Glauber dynamics of a lattice gas on the square lattice with diagonals

Every site of the square lattice with diagonals (each site has 4 axial bonds and 4 diagonal bonds) has a particle (●) or none (○). A configuration's weight has a factor 1/2 per bond with both ends occupied and 1/4 per particle. At rate 1 each site is redrawn given the rest. Bound the generator's least nonzero decay rate Δ, for all large periodic systems whose sides are multiples of 6 cells.

All bounds and ranges are rounded outwards (lower limits down, upper ones up). The percentage width comes from the printed bounds.

Dobrushin's bound. A one-site difference between two coupled copies heals at rate 1. It spreads to a neighbour no faster than its influence, the total variation by which it changes that neighbour's law. So Δ ≥ 1 − Σ influence. Throughout, outside neighbours are treated as independent, even if shared or adjacent, which only adds cases. A site's law, as one neighbour (the partner) changes, with one row for each value of its odds:
other neighbours | odds ●:○ without the partner | P(●) if the partner is ●, ○ | influence (decimals rounded up)
axial bond:
axial ●●●, diagonal ●●●● | 1:512 | 1/1025, 1/513 | 0.00098
axial ●●●, diagonal ●●●○ | 1:256 | 1/513, 1/257 | 0.0020
axial ●●●, diagonal ●●○○ | 1:128 | 1/257, 1/129 | 128/33153
axial ●●●, diagonal ●○○○ | 1:64 | 1/129, 1/65 | 64/8385
axial ●●●, diagonal ○○○○ | 1:32 | 1/65, 1/33 | 32/2145
axial ●●○, diagonal ○○○○ | 1:16 | 1/33, 1/17 | 16/561
axial ●○○, diagonal ○○○○ | 1:8 | 1/17, 1/9 | 8/153
axial ○○○, diagonal ○○○○ | 1:4 | 1/9, 1/5 | 4/45
diagonal bond:
axial ●●●●, diagonal ●●● | 1:512 | 1/1025, 1/513 | 0.00098
axial ●●●●, diagonal ●●○ | 1:256 | 1/513, 1/257 | 0.0020
axial ●●●●, diagonal ●○○ | 1:128 | 1/257, 1/129 | 128/33153
axial ●●●●, diagonal ○○○ | 1:64 | 1/129, 1/65 | 64/8385
axial ●●●○, diagonal ○○○ | 1:32 | 1/65, 1/33 | 32/2145
axial ●●○○, diagonal ○○○ | 1:16 | 1/33, 1/17 | 16/561
axial ●○○○, diagonal ○○○ | 1:8 | 1/17, 1/9 | 8/153
axial ○○○○, diagonal ○○○ | 1:4 | 1/9, 1/5 | 4/45
Here 1 − (4·4/45 + 4·4/45) gives Δ ≥ 13/45.

Pairs. Minus the generator is a sum H of projectors hₓ = 1 − (conditional average over site x), which commute unless adjacent, so H² ≥ H + Σ{h,h′} over bonds. Also {h,h′} ≥ −c(h + h′), with c the two sites' maximal correlation given the rest. The largest distinct values:
bond | their odds without each other | joint weights | c²
axial | 1:4, 1:4 | [[1,8], [8,32]] | 32²/(9·40·9·40) = 16/2025
diagonal | 1:4, 1:4 | [[1,8], [8,32]] | 32²/(9·40·9·40) = 16/2025
So the largest c on each bond equals the largest influence, and this gains nothing on Dobrushin.

The coefficient of h may depend on the other sites, which h leaves alone. An exact check shows {h,h′} + ah + a′h′ ≥ 0 with these a, listed by the site's odds without its partner, for partner ●, ○:
axial bond: 1:512 → −0.033, 5.481; 1:256 → −0.789, 0.434; 1:128 → −0.056, 0.014; 1:64 → 0.101, 0.007; 1:32 → 0.129, 0.014; 1:16 → 0.159, 0.025; 1:8 → 0.198, 0.043; 1:4 → 0.243, 0.068
diagonal bond: 1:512 → −0.033, 5.481; 1:256 → −0.789, 0.434; 1:128 → −0.056, 0.014; 1:64 → 0.101, 0.007; 1:32 → 0.129, 0.014; 1:16 → 0.159, 0.025; 1:8 → 0.198, 0.043; 1:4 → 0.243, 0.068
Over its bonds, a site's a add up, in some of the tightest cases, to 2·0.014 + 2·0.159 + 3·0.014 + 0.159 = 0.547 amid axial ●●○○, diagonal ●○○○; 2·0.025 + 2·0.198 + 4·0.025 = 0.546 amid axial ●●○○, diagonal ○○○○; 3·0.025 + 0.198 + 3·0.025 + 0.198 = 0.546 amid axial ●○○○, diagonal ●○○○; 3·0.043 + 0.243 + 4·0.043 = 0.544 amid axial ●○○○, diagonal ○○○○; 4·0.014 + 0.014 + 3·0.159 = 0.547 amid axial ○○○○, diagonal ●●●○; 4·0.025 + 2·0.025 + 2·0.198 = 0.546 amid axial ○○○○, diagonal ●●○○; 4·0.043 + 3·0.043 + 0.243 = 0.544 amid axial ○○○○, diagonal ●○○○; 4·0.068 + 4·0.068 = 0.544 amid axial ○○○○, diagonal ○○○○. The largest possible sum is 0.547, so Δ ≥ 0.453.

Clusters. A semidefinite program shares the products in H² among the bonds and the connected sets of k sites, so that each set's Σb{h,h′} + Σah is ≥ 0 for every boundary. Then Δ ≥ 1 − Σa, summed over the sets that contain a site.
k | shapes | boundary cases | Δ ≥ (each a constant) | Δ ≥ (each a depends on the neighbours) | unknowns in the latter | seconds
2 | 2 | 72 | 0.288 | 0.459 | 32 | 0.09
3 | 4 | 1220 | 0.600 | 0.664 | 224 | 5
Without the positive products of non-neighbours, k = 3 gives 0.663.

Upper bound. Δ ≤ ⟨H²⟩/⟨H⟩ for any test function. Take Σεₓuₓ, with u = 1, 0 on ●, ○ and ε having phases in multiples of π/3 whose differences have mean cosine 0 on axial bonds and −1 on diagonal bonds (averaging over the pattern's symmetric images gives every such bond that mean). With dₓ = hₓuₓ, the ratio is 1 + 2Σ_bonds Re(ε*ε′)⟨dd′⟩/Σ_sites |ε|²⟨d²⟩. Each average lies between its extremes over all boundary conditions of a surrounding patch:
patch | ⟨d²⟩ | ⟨dd′⟩ axial | ⟨dd′⟩ diagonal | Δ ≤
14 sites (0.1 s) | 0.095 to 0.142 | 0.0058 to 0.0113 | 0.0057 to 0.0111 | 0.840
20 sites (2 s) | 0.095 to 0.121 | 0.00594 to 0.00948 | 0.00574 to 0.00939 | 0.811
Per cell, the last is 1 + (−4·0.00574)/(0.121). So 0.664 ≤ Δ ≤ 0.811, a width of 18% of the upper bound.